Staging in an intercalation compound, with V₂, V₃, V₄, V₅ and μ

Each gallery of an infinite layered host is empty or full, n = 0 or 1, and full galleries must be at least 2 apart. The energy is the sum over i of w = V₂nᵢ₋₂nᵢ + V₃nᵢ₋₃nᵢ + V₄nᵢ₋₄nᵢ + V₅nᵢ₋₅nᵢ − μnᵢ. Bound the least energy per gallery, E₀, over all sequences, for (V₂, V₃, V₄, V₅, μ) = (5, 6, 5, 1, 13), (3, 2, 1, 1, 5) and (2, 3, 2, 1, 8).

A sequence is a walk v → v′ on 13 states, the last five symbols, and w(x) is the cost of appending x, with × if that is forbidden. For any function u, u(v′) − u(v) telescopes, so E₀ ≥ min [w + u(v′) − u(v)] over all steps. Any cycle's mean cost is an upper bound, and the best u reaches the minimum mean cycle.

For (5, 6, 5, 1, 13), no step is cheaper than appending 1 to 00000, so E₀ ≥ −13. Howard's policy iteration chooses one step p from each state, at first the cheapest. It keeps the best cycle, reroutes the states that miss it, and solves u(v) = w − (cycle mean) + u(v′) along p. The next round takes the steps of least w + u(v′). The table gives each round's p, after rerouting, and its u.

v | w(0) | w(1) | p₁ | u₁ | p₂ | u₂ | p₃ | u₃
00000 | 0 | −13 | 1 | −15 | 1 | −53/5 | 1 | −71/7
00001 | 0 | × | 0 | −7/2 | 0 | 0 | 0 | 0
00010 | 0 | −8 | 1 | −5 | 0 | −12/5 | 1 | −20/7
00100 | 0 | −7 | 1 | −8 | 0 | −24/5 | 0 | −24/7
00101 | 0 | × | 0 | 3/2 | 0 | 0 | 0 | 16/7
01000 | 0 | −8 | 1 | −10 | 0 | −36/5 | 0 | −44/7
01001 | 0 | × | 0 | −5/2 | 0 | 0 | 0 | 1
01010 | 0 | −3 | 1 | 0 | 0 | −12/5 | 0 | −4/7
10000 | 0 | −12 | 1 | −14 | 1 | −48/5 | 1 | −64/7
10001 | 0 | × | 0 | −7/2 | 0 | 0 | 0 | 0
10010 | 0 | −7 | 1 | −4 | 0 | −12/5 | 1 | −13/7
10100 | 0 | −6 | 1 | −7 | 0 | −24/5 | 0 | −24/7
10101 | 0 | × | 0 | 3/2 | 0 | 0 | 0 | 16/7

Gaps are relative to the full range of the energy per gallery, from the minimum to the maximum mean cycle, 20/7.
Round 1: repeating (10) gives E₀ ≤ −3/2. The worst step, 01010 → 10100, gives E₀ ≥ −7, a gap of 193%.
Round 2: repeating (00001) gives E₀ ≤ −12/5. The worst step, 00010 → 00101, gives E₀ ≥ −8 + 12/5 = −28/5, a gap of 112%.
Round 3: repeating (0100001) gives E₀ ≤ −20/7. Take u = u₃. Then no excess Δ = w + u(v′) − u(v) + 20/7 is negative:

v | u | Δ(0) | Δ(1)
00000 | −71/7 | 20/7 | 0
00001 | 0 | 0 | ×
00010 | −20/7 | 16/7 | 0
00100 | −24/7 | 0 | 2/7
00101 | 16/7 | 0 | ×
01000 | −44/7 | 0 | 8/7
01001 | 1 | 0 | ×
01010 | −4/7 | 0 | 19/7
10000 | −64/7 | 13/7 | 0
10001 | 0 | 0 | ×
10010 | −13/7 | 9/7 | 0
10100 | −24/7 | 0 | 9/7
10101 | 16/7 | 0 | ×

Δ vanishes along 00101 → 01010 → 10100 → 01000 → 10000 → 00001 → 00010 → 00101, which repeats (0000101), with spacings 5 and 2, so E₀ = (V₂ + V₅ − 2μ)/7 = −20/7. No other cycle ties. A cheapest fault, …(0000101) 000101 (0000101)…, pays 8/7 on 01000 → 10001. Now vary μ alone. As E₀ is concave, certificates at the crossings and limits (not shown) prove the whole table.

a ground state | E₀ | range
(0) | 0 | μ ≤ 0
(000001) | −μ/6 | 0 ≤ μ ≤ 6
(00001) | (1 − μ)/5 | 6 ≤ μ ≤ 23/3
(0000101) | (6 − 2μ)/7 | 23/3 ≤ μ ≤ 61/4
(00101) | (13 − 2μ)/5 | 61/4 ≤ μ ≤ 24
(01) | (10 − μ)/2 | μ ≥ 24

For (3, 2, 1, 1, 5), no step is cheaper than appending 1 to 00000, so E₀ ≥ −5.

v | w(0) | w(1) | p₁ | u₁ | p₂ | u₂
00000 | 0 | −5 | 1 | −5 | 1 | −3
00001 | 0 | × | 0 | −1/2 | 0 | 1
00010 | 0 | −2 | 1 | −1 | 0 | 0
00100 | 0 | −3 | 1 | −2 | 0 | −1
00101 | 0 | × | 0 | 1/2 | 0 | 1
01000 | 0 | −4 | 1 | −4 | 1 | −2
01001 | 0 | × | 0 | 1/2 | 0 | 1
01010 | 0 | −1 | 1 | 0 | 0 | 0
10000 | 0 | −4 | 1 | −4 | 0 | −2
10001 | 0 | × | 0 | −1/2 | 0 | 1
10010 | 0 | −1 | 1 | 0 | 0 | 0
10100 | 0 | −2 | 1 | −1 | 0 | −1
10101 | 0 | × | 0 | 1/2 | 0 | 1

Gaps are relative to the full range, 1.
Round 1: repeating (10) gives E₀ ≤ −1/2. The worst step, 10100 → 01000, gives E₀ ≥ −4 + 1 = −3, a gap of 250%.
Round 2: repeating (0010) gives E₀ ≤ −1. Take u = u₂. Then no excess Δ = w + u(v′) − u(v) + 1 is negative:

v | u | Δ(0) | Δ(1)
00000 | −3 | 1 | 0
00001 | 1 | 0 | ×
00010 | 0 | 0 | 0
00100 | −1 | 0 | 0
00101 | 1 | 0 | ×
01000 | −2 | 1 | 0
01001 | 1 | 0 | ×
01010 | 0 | 0 | 1
10000 | −2 | 0 | 0
10001 | 1 | 0 | ×
10010 | 0 | 0 | 1
10100 | −1 | 0 | 1
10101 | 1 | 0 | ×

Δ vanishes along 01001 → 10010 → 00100 → 01001, which repeats (001), which is stage 3, so E₀ = (V₃ − μ)/3 = −1. Other cycles, such as (0001) and (000101), have no excess either. In all, 11 steps on 9 states lie on such cycles. The largest eigenvalue of their adjacency matrix is the root 1.2680 of x⁹ − x⁶ − x⁵ − x³ + 1, whose logarithm, 0.237, is the residual entropy per gallery. Now vary μ alone.

a ground state | E₀ | range
(0) | 0 | μ ≤ 0
(000001) | −μ/6 | 0 ≤ μ ≤ 3
(0001) | (1 − μ)/4 | 3 ≤ μ ≤ 5
(001) | (2 − μ)/3 | 5 ≤ μ ≤ 8
(01) | (4 − μ)/2 | μ ≥ 8

For (2, 3, 2, 1, 8), no step is cheaper than appending 1 to 00000, so E₀ ≥ −8.

v | w(0) | w(1) | p₁ | u₁ | p₂ | u₂
00000 | 0 | −8 | 1 | −6 | 1 | −6
00001 | 0 | × | 0 | 0 | 0 | 0
00010 | 0 | −6 | 1 | −2 | 1 | −2
00100 | 0 | −5 | 1 | −2 | 1 | −2
00101 | 0 | × | 0 | 2 | 0 | 2
01000 | 0 | −6 | 1 | −4 | 1 | −4
01001 | 0 | × | 0 | 1 | 0 | 1
01010 | 0 | −4 | 1 | 0 | 1 | 0
10000 | 0 | −7 | 1 | −5 | 1 | −5
10001 | 0 | × | 0 | 0 | 0 | 0
10010 | 0 | −5 | 1 | −1 | 1 | −1
10100 | 0 | −4 | 1 | −1 | 0 | −2
10101 | 0 | × | 0 | 2 | 0 | 2

Gaps are relative to the full range, 2.
Round 1: repeating (10) gives E₀ ≤ −2. The worst step, 10100 → 01000, gives E₀ ≥ −4 + 1 = −3, a gap of 50%.
Round 2: repeating (10) gives E₀ ≤ −2. Take u = u₂. Then no excess Δ = w + u(v′) − u(v) + 2 is negative:

v | u | Δ(0) | Δ(1)
00000 | −6 | 2 | 0
00001 | 0 | 0 | ×
00010 | −2 | 2 | 0
00100 | −2 | 0 | 0
00101 | 2 | 0 | ×
01000 | −4 | 1 | 0
01001 | 1 | 0 | ×
01010 | 0 | 0 | 0
10000 | −5 | 1 | 0
10001 | 0 | 0 | ×
10010 | −1 | 1 | 0
10100 | −2 | 0 | 1
10101 | 2 | 0 | ×

Δ vanishes along 10101 → 01010 → 10101, which repeats (01), which is stage 2, so E₀ = (V₂ + V₄ − μ)/2 = −2. Other cycles, such as (000101), have no excess either. In all, 8 steps on 7 states lie on such cycles. The largest eigenvalue of their adjacency matrix is the root 1.2106 of x⁶ − x⁴ − 1, whose logarithm, 0.191, is the residual entropy per gallery. Now vary μ alone.

a ground state | E₀ | range
(0) | 0 | μ ≤ 0
(000001) | −μ/6 | 0 ≤ μ ≤ 3
(00000101) | (1 − μ)/4 | 3 ≤ μ ≤ 5
(000101) | (2 − μ)/3 | 5 ≤ μ ≤ 8
(01) | (4 − μ)/2 | μ ≥ 8